Limits on short-range order in an alloy on the pyrochlore lattice

The infinite pyrochlore lattice has sites (0,0,0), (1,1,0), (1,0,1), (0,1,1), repeated with periods (2,2,0), (2,0,2) and (0,2,2), with metric R² = x² + y² + z². A fraction θ of the sites hold solute atoms (n = 1), and the rest host atoms (n = 0). Each symmetry class of pairs has a mean P = ⟨nᵢnⱼ⟩ and a Warren–Cowley parameter α = (P − θ²)/(θ − θ²).

class | R² | example | pairs per site
1 | 2 | (0,0,0) to (1,1,0) | 3
2 | 6 | (0,0,0) to (2,−1,1) | 6
3 | 8 | (0,0,0) to (−2,2,0), no site at its midpoint | 3

Bound α₃ from both sides, over all arrangements with (θ, α₁, α₂) = (1/2, 0.35, −0.05), (1/5, 0.8, 0.8), (1/5, −0.1, −0.15), (2/5, −0.25, 0.25), (1/5, −0.25, −0.25), (1/4, −0.25, 0.1), (2/5, −0.25, 0.35), (1/3, 0.5, 0.05) or (1/3, 0.35, −0.2).

An inequality that holds in every state of a small cluster can be averaged over all the cluster's symmetry images. That makes it a linear constraint on the moments (θ, P₁, P₂, P₃) in any configuration, periodic or not. Below, a, b, c, … are the values on a cluster's sites, in order, and brackets give the classes of their pairs. Coexisting domains of periodic structures attain any weighted mean of their moments.

For (1/2, 0.35, −0.05), P = (1 + α)/4.
On the equilateral triangle a (0,0,0), b (1,1,0), c (1,0,1) [all pairs in class 1], the integer N = a+b+c has ⟨N⟩ = 3θ and ⟨N²⟩ = 3θ + 6P₁, so (N−1)(N−2) ≥ 0 gives L₁ = 1 − 3θ + 3P₁ ≥ 0.
P₁ = (3θ + L₁ − 1)/3 ≥ 1/6, so α₁ ≥ −1/3. Let I be solute atoms only where z ≡ 0 mod 2 (4-site cell, space group Imma), with moments (1/2, 1/6, 1/6, 1/2). Pure I attains it.
On (0,0,0), (1,1,0) [in class 1], L₂ = ⟨b(1−a)⟩ = θ − P₁ ≥ 0.
P₁ = θ − L₂ ≤ 1/2, so α₁ ≤ 1. Let II be the pure host, with moments (0, 0, 0, 0). Let III be the pure solute, with moments (1, 1, 1, 1). The mixture (1/2) II + (1/2) III attains it.

Now fix α₁ = 0.35, so that P₁ = 27/80.
On the triangle a (−1,−1,0), b (0,0,0), c (1,0,1) [ab, bc in class 1; ac in 2], (a−b+c)(a−b+c−1) ≥ 0 gives L₃ = θ − 2P₁ + P₂ ≥ 0.
P₂ = 2P₁ + L₃ − θ ≥ 7/40, so α₂ ≥ −3/10. Let IV be solute atoms only where y ≡ 0, 3 mod 4 (8-site cell, space group P-4m2), with moments (1/2, 1/3, 1/6, 1/6). The mixture (1/80) II + (39/40) IV + (1/80) III attains it.
On (0,0,0), (1,1,0), (2,−1,1) [ab in 1; ac, bc in 2], (a+b−c)(a+b−c−1) ≥ 0 gives L₄ = θ + P₁ − 2P₂ ≥ 0.
P₂ = (θ + P₁ − L₄)/2 ≤ 67/160, so α₂ ≤ 27/40. Let V be solute atoms only at (0,0,0), (3,2,1), (1,3,2), (2,1,3), with periods (4,0,0), (0,4,0), (0,0,4) (16-site cell, space group P4₃32), with moments (1/4, 0, 1/8, 0). The mixture (1/80) II + (13/20) V + (27/80) III attains it.

Now fix α₂ = −0.05, so that P₁ = 27/80 and P₂ = 19/80.
On (0,0,0), (−2,2,0), (−2,0,2) [all pairs in class 3], (a+b+c−1)(a+b+c−2) ≥ 0 gives L₅ = 1 − 3θ + 3P₃ ≥ 0.
P₃ = (3θ + L₅ − 1)/3 ≥ 1/6, so α₃ ≥ −1/3. Let VI be solute atoms only where 2x + y ≡ 0, 3 mod 4 (8-site cell, space group P4₁22), with moments (1/2, 1/6, 1/3, 1/6). Let VII be solute atoms only at (0,0,0), (1,1,0), (3,3,0), (1,0,1), (0,1,1), (0,2,2), (1,2,3), (0,3,3), with periods (2,0,2), (2,4,−2), (−2,4,2) (16-site cell, space group P2₁/m), with moments (1/2, 3/8, 1/4, 1/6). The mixture (1/8) VI + (11/40) IV + (3/5) VII attains it.
On a (1,1,0), b (2,2,0), c (1,0,1), d (3,2,1), e (2,0,2) [ab, ac, bd, ce in 1; ad, ae, bc, de in 2; be, cd in 3], N = a−b−c+d+e has ⟨N⟩ = θ and ⟨N²⟩ = 5θ − 8P₁ + 8P₂ − 4P₃, so N(N−1) ≥ 0 gives L₆ = θ − 2P₁ + 2P₂ − P₃ ≥ 0.
P₃ = θ − 2P₁ + 2P₂ − L₆ ≤ 3/10, so α₃ ≤ 1/5. Let VIII be solute atoms only where 3x + z ≡ 0, 1, 3, 4 mod 12 (24-site cell, space group P2/c), with moments (1/3, 1/6, 1/36, 1/18). The mixture (51/100) VIII + (29/200) I + (7/40) IV + (17/100) III attains it. These bounds on α₃ span 27% of a lone pair's range, −1 to 1.

For (1/5, 0.8, 0.8), P = (1 + 4α)/25, so P₁ = 21/125 and P₂ = 21/125.
On a (2,2,0), b (1,0,1), c (0,1,1), d (3,2,1), e (2,3,1), f (2,0,2), g (0,2,2) [ad, ae, bc, bf, cg, de in 1; ab, ac, bg, cf, df, eg in 2; af, ag, bd, ce, fg in 3; be, cd, dg, ef in a further class 4, with R² = 10], N = b+c+d+e−a−f−g has ⟨N⟩ = θ and ⟨N²⟩ = 7θ − 4P₁ − 12P₂ + 10P₃, so N(N−1) ≥ 0 gives L₇ = 3θ − 2P₁ − 6P₂ + 5P₃ ≥ 0.
P₃ = (2P₁ + 6P₂ + L₇ − 3θ)/5 ≥ 93/625, so α₃ ≥ 17/25. Let IX be solute atoms only where 9x + 7y + z ≡ 0, 2, 8, 14, 16 mod 24 (24-site cell, space group C2/m), with moments (11/24, 1/3, 5/24, 1/8). The mixture (776/1125) II + (32/375) V + (32/375) IX + (157/1125) III only reaches 31/45.
P₃ = θ − 2P₁ + 2P₂ − L₆ ≤ 1/5, so α₃ ≤ 1. The mixture (94/125) II + (12/125) I + (19/125) III attains it. These bounds on α₃ span 26% of a lone pair's range, −1/4 to 1. They rule out α₃ = 0.

For (1/5, −0.1, −0.15), P = (1 + 4α)/25, so P₁ = 3/125 and P₂ = 2/125.
Trivially P₃ ≥ 0, so α₃ ≥ −1/4. Let X be solute atoms only at (0,0,0), (2,2,0), (−1,3,0), (1,5,0), (1,−2,3), (−1,0,3), (2,1,3), (0,3,3), with periods (4,4,0), (4,−4,0), (2,0,6) (48-site cell, space group C2/c), with moments (1/6, 0, 0, 0). Let XI be solute atoms only at (2,1,−1), (0,0,0), (2,2,0), (−1,3,0), (0,−1,3), (3,0,3), (1,2,3), (1,1,4), with periods (4,4,0), (4,0,4), (0,4,4) (32-site cell, space group I-4c2), with moments (1/4, 1/24, 1/24, 0). Let XII be solute atoms only at (1,3,−2), (0,−1,−1), (1,2,−1), (0,0,0), (1,1,0), (1,0,1), (0,1,1), (1,−1,2), (0,2,2), (1,−2,3), (0,3,3), (0,4,4), with periods (4,0,0), (2,6,0), (2,0,6) (36-site cell, space group I4₁/amd), with moments (1/3, 5/27, 2/27, 0). The mixture (84/125) X + (32/125) XI + (9/125) XII attains it.
P₃ = θ − 2P₁ + 2P₂ − L₆ ≤ 23/125, so α₃ ≤ 9/10. Let XIII be solute atoms only where x − y + z ≡ 2 mod 4 (4-site cell, space group R-3m), with moments (1/4, 0, 0, 1/4). The mixture (191/625) II + (344/625) XIII + (36/625) VIII + (54/625) I attains it. These bounds on α₃ span 92% of a lone pair's range, −1/4 to 1.

For (2/5, −0.25, 0.25), P = (4 + 6α)/25, so P₁ = 1/10 and P₂ = 11/50.
On a (0,0,0), b (1,1,0), c (2,2,0), d (1,0,1), e (0,1,1), f (2,0,2), g (0,2,2), add these lines, whose means follow the arrows:
  −a → −θ
  ab + ad + ae + bd + be + de − (bc + df + eg) → 3P₁
  −(bf + bg + cd + ce + dg + ef) → −6P₂
  2(cf + cg + fg) → 6P₃
Over 2⁷ states the least sum is −1, so L₈ = 1 − θ + 3P₁ − 6P₂ + 6P₃ ≥ 0.
P₃ = (θ + 6P₂ + L₈ − 1 − 3P₁)/6 ≥ 7/100, so α₃ ≥ −3/8. Let XIV be solute atoms only at (0,0,0), (−3,1,0), (5,1,0), (2,2,0), (0,−3,1), (0,1,1), (3,2,1), (0,5,1), (1,3,2), (−1,0,3), (3,0,3), (0,0,4), with periods (2,2,4), (−2,4,2), (4,4,−4) (36-site cell, space group P3₂12), with moments (1/3, 1/18, 5/36, 0). The mixture (1/25) V + (27/50) XIV + (21/50) VI attains it.
On a (0,−1,−1), b (3,0,−1), c (3,−1,0), d (0,0,0), e (1,1,0), f (1,0,1), add:
  b + c + e + f → 4θ
  2(bc + ef) + de + df → 6P₁
  −(ae + af) − 2(be + cf) → −6P₂
  −2(bf + ce) → −4P₃
  ab + ac − (bd + cd) → 0, in class 4
Over 2⁶ states the least sum is 0, so L₉ = 2θ + 3P₁ − 3P₂ − 2P₃ ≥ 0.
P₃ = (2θ + 3P₁ − 3P₂ − L₉)/2 ≤ 11/50, so α₃ ≤ 1/4. Let XV be solute atoms only where 5x − 3y + z ≡ 2 mod 12 (12-site cell, space group C2/m), with moments (1/4, 0, 1/9, 1/18). Let XVI be solute atoms only at (2,0,−2), (3,1,−2), (0,2,−2), (1,−2,−1), (1,2,−1), (0,0,0), (5,1,0), (2,2,0), (−1,3,0), (0,4,0), (−1,−2,1), (3,−2,1), (−2,−1,1), (5,0,1), (0,1,1), (−1,2,1), (1,4,1), (1,−1,2), (−2,0,2), (1,3,2), (0,−1,3), (−1,0,3), (3,0,3), (2,1,3), (0,3,3), (2,5,3), (1,1,4), with periods (4,0,4), (4,4,−4), (−4,4,4) (64-site cell, space group C2/m), with moments (27/64, 11/96, 15/64, 11/48). Let XVII be solute atoms only at (0,0,−4), (1,0,−3), (−1,1,−2), (3,1,−2), (1,−2,−1), (3,0,−1), (−2,1,−1), (1,2,−1), (0,3,−1), (4,3,−1), (−1,4,−1), (1,−3,0), (−1,−1,0), (0,0,0), (4,0,0), (−2,2,0), (2,2,0), (3,3,0), (1,5,0), (0,−3,1), (−1,−2,1), (3,−2,1), (2,−1,1), (−3,0,1), (−4,1,1), (0,1,1), (4,1,1), (−1,2,1), (1,4,1), (1,−1,2), (−2,0,2), (3,1,2), (−4,2,2), (−3,3,2), (2,4,2), (−1,5,2), (1,−2,3), (4,−1,3), (3,0,3), (−2,1,3), (1,2,3), (5,2,3), (0,3,3), (4,3,3), (2,5,3), (2,−2,4), (−1,−1,4), (0,0,4), (2,2,4), (3,3,4), (0,4,4), (2,−1,5), (0,1,5), (−1,2,5), with periods (6,6,0), (6,0,6), (0,6,6) (108-site cell, space group I2₁2₁2₁), with moments (1/2, 1/6, 53/162, 37/162). The mixture (94/655) XV + (2688/3275) XVI + (117/3275) XVII only reaches 869/4716. These bounds on α₃ span 38% of a lone pair's range, −2/3 to 1.

For (1/5, −0.25, −0.25), P = (1 + 4α)/25, so P₁ = 0 and P₂ = 0.
On a (1,1,0), b (2,2,0), c (1,0,1), d (0,1,1), e (3,2,1), f (2,0,2), g (3,1,2), k (0,2,2), add:
  −(e + g) − 2(a + b + c + d + f) → −12θ
  2(ab + ac + ad + be + cd + cf + eg + fg) + dk → 17P₁
  2(af + bc + bd + bg + df + ef) + ae + ak + cg + ck → 16P₂
  2bf + ag + ce → 4P₃
  de + dg − (ek + gk) → 0, in class 4
Over 2⁸ states the least sum is −2, so L₁₀ = 2 − 12θ + 17P₁ + 16P₂ + 4P₃ ≥ 0.
P₃ = (12θ + L₁₀ − 2 − 17P₁ − 16P₂)/4 ≥ 1/10, so α₃ ≥ 3/8. The mixture (3/5) X + (2/5) XIII attains it.
P₃ = (2θ + 3P₁ − 3P₂ − L₉)/2 ≤ 1/5, so α₃ ≤ 1. The mixture (1/5) II + (4/5) XIII attains it. These bounds on α₃ span 50% of a lone pair's range, −1/4 to 1. They rule out α₃ = 0.

For (1/4, −0.25, 0.1), P = (1 + 3α)/16, so P₁ = 1/64 and P₂ = 13/160.
Trivially P₃ ≥ 0, so α₃ ≥ −1/3. Let XVIII be solute atoms only at (0,0,0), (1,5,0), (5,0,1), (3,2,1), (1,3,2), (2,1,3), (0,1,5), with periods (4,−2,2), (2,4,−2), (−2,2,4) (28-site cell, space group R3), with moments (1/4, 0, 5/56, 0). The mixture (9/32) X + (7/20) XVIII + (7/80) V + (9/32) XIV attains it.
P₃ = (2θ + 3P₁ − 3P₂ − L₉)/2 ≤ 97/640, so α₃ ≤ 19/40. Let XIX be solute atoms only at (2,0,−2), (1,−2,−1), (−2,1,−1), (1,2,−1), (0,0,0), (−1,−2,1), (3,−2,1), (5,0,1), (−1,2,1), (1,4,1), (1,−1,2), (−1,0,3), (3,0,3), (0,3,3), (1,1,4), with periods (4,4,4), (4,−4,4), (−4,4,4) (64-site cell, space group R-3m), with moments (15/64, 0, 5/64, 7/64). Let XX be solute atoms only at (1,1,−4), (1,−1,−2), (−1,1,−2), (3,1,−2), (−2,1,−1), (1,2,−1), (0,3,−1), (1,−3,0), (2,−2,0), (−1,−1,0), (0,0,0), (4,0,0), (−3,1,0), (5,1,0), (2,2,0), (−1,3,0), (3,3,0), (7,3,0), (1,5,0), (1,−4,1), (3,−2,1), (−2,−1,1), (0,1,1), (−1,2,1), (1,4,1), (3,6,1), (2,7,1), (0,−2,2), (1,−1,2), (−2,0,2), (3,1,2), (1,3,2), (5,3,2), (3,5,2), (−1,0,3), (2,5,3), (1,1,4), (5,1,4), (0,4,4), (0,5,5), with periods (4,4,−4), (2,2,8), (−2,8,2) (100-site cell, space group R-3m), with moments (2/5, 1/10, 19/100, 13/50). The mixture (21/400) II + (33/50) XIX + (21/160) XIII + (5/32) XX only reaches 133/300. These bounds on α₃ span 61% of a lone pair's range, −1/3 to 1.

For (2/5, −0.25, 0.35), P = (4 + 6α)/25, so P₁ = 1/10 and P₂ = 61/250.
P₃ = (θ + 6P₂ + L₈ − 1 − 3P₁)/6 ≥ 47/500, so α₃ ≥ −11/40. The mixture (41/125) V + (27/250) XIV + (141/250) VI attains it.
On a cluster of 18 sites, optimized weights (not listed), checked on all 2¹⁸ states, give L₁₁ = 33θ + 49P₁ − 60P₂ − 20P₃ ≥ 0.
P₃ = (33θ + 49P₁ − 60P₂ − L₁₁)/20 ≤ 173/1000, so α₃ ≤ 13/240. The mixture (62/375) XV + (88/375) V + (3/5) XVII only reaches −31/540. These bounds on α₃ span 20% of a lone pair's range, −2/3 to 1.

For (1/3, 0.5, 0.05), P = (1 + 2α)/9, so P₁ = 2/9 and P₂ = 11/90.
On a cluster of 18 sites, optimized weights (not listed), checked on all 2¹⁸ states, give L₁₂ = 10θ − 10P₁ − 18P₂ + 21P₃ ≥ 0.
P₃ = (10P₁ + 18P₂ + L₁₂ − 10θ)/21 ≥ 7/135, so α₃ ≥ −4/15. Let XXI be solute atoms only at (0,0,0), (1,1,0), (2,−1,1), (1,0,1), (0,1,1), (−1,2,1), (1,−1,2), (2,0,2), with periods (4,4,0), (4,0,4), (0,4,4) (32-site cell, space group C2/m), with moments (1/4, 7/48, 5/96, 0). The mixture (2/15) II + (16/105) XXI + (9/35) XII + (16/35) IX only reaches −17/70.
P₃ = θ − 2P₁ + 2P₂ − L₆ ≤ 2/15, so α₃ ≤ 1/10. Let XXII be solute atoms only at (0,0,0), (3,3,0), (3,0,3), (0,3,3), with periods (4,0,0), (0,4,0), (0,0,4) (16-site cell, space group P-43m), with moments (1/4, 1/8, 0, 0). The mixture (2/15) II + (16/45) XXII + (2/5) VIII + (1/9) III attains it. These bounds on α₃ span 24% of a lone pair's range, −1/2 to 1.

For (1/3, 0.35, −0.2), P = (1 + 2α)/9, so P₁ = 17/90 and P₂ = 1/15.
On the tetrahedron a (0,0,0), b (−2,2,0), c (0,1,1), d (−2,0,2) [ac in 1; bc, cd in 2; ab, ad, bd in 3], N = a+b+c+d has ⟨N⟩ = 4θ and ⟨N²⟩ = 4θ + 2P₁ + 4P₂ + 6P₃, so (N−1)(N−2) ≥ 0 gives L₁₃ = 1 − 4θ + P₁ + 2P₂ + 3P₃ ≥ 0.
P₃ = (4θ + L₁₃ − 1 − P₁ − 2P₂)/3 ≥ 1/270, so α₃ ≥ −29/60. The mixture (4/15) XXII + (3/5) XII + (2/15) IV only reaches −2/5.
P₃ = θ − 2P₁ + 2P₂ − L₆ ≤ 4/45, so α₃ ≤ −1/10. The mixture (1/15) II + (4/45) XXII + (4/5) VIII + (2/45) III attains it. These bounds on α₃ span 26% of a lone pair's range, −1/2 to 1. They rule out α₃ = 0.

The searches whose results were kept took 4 s.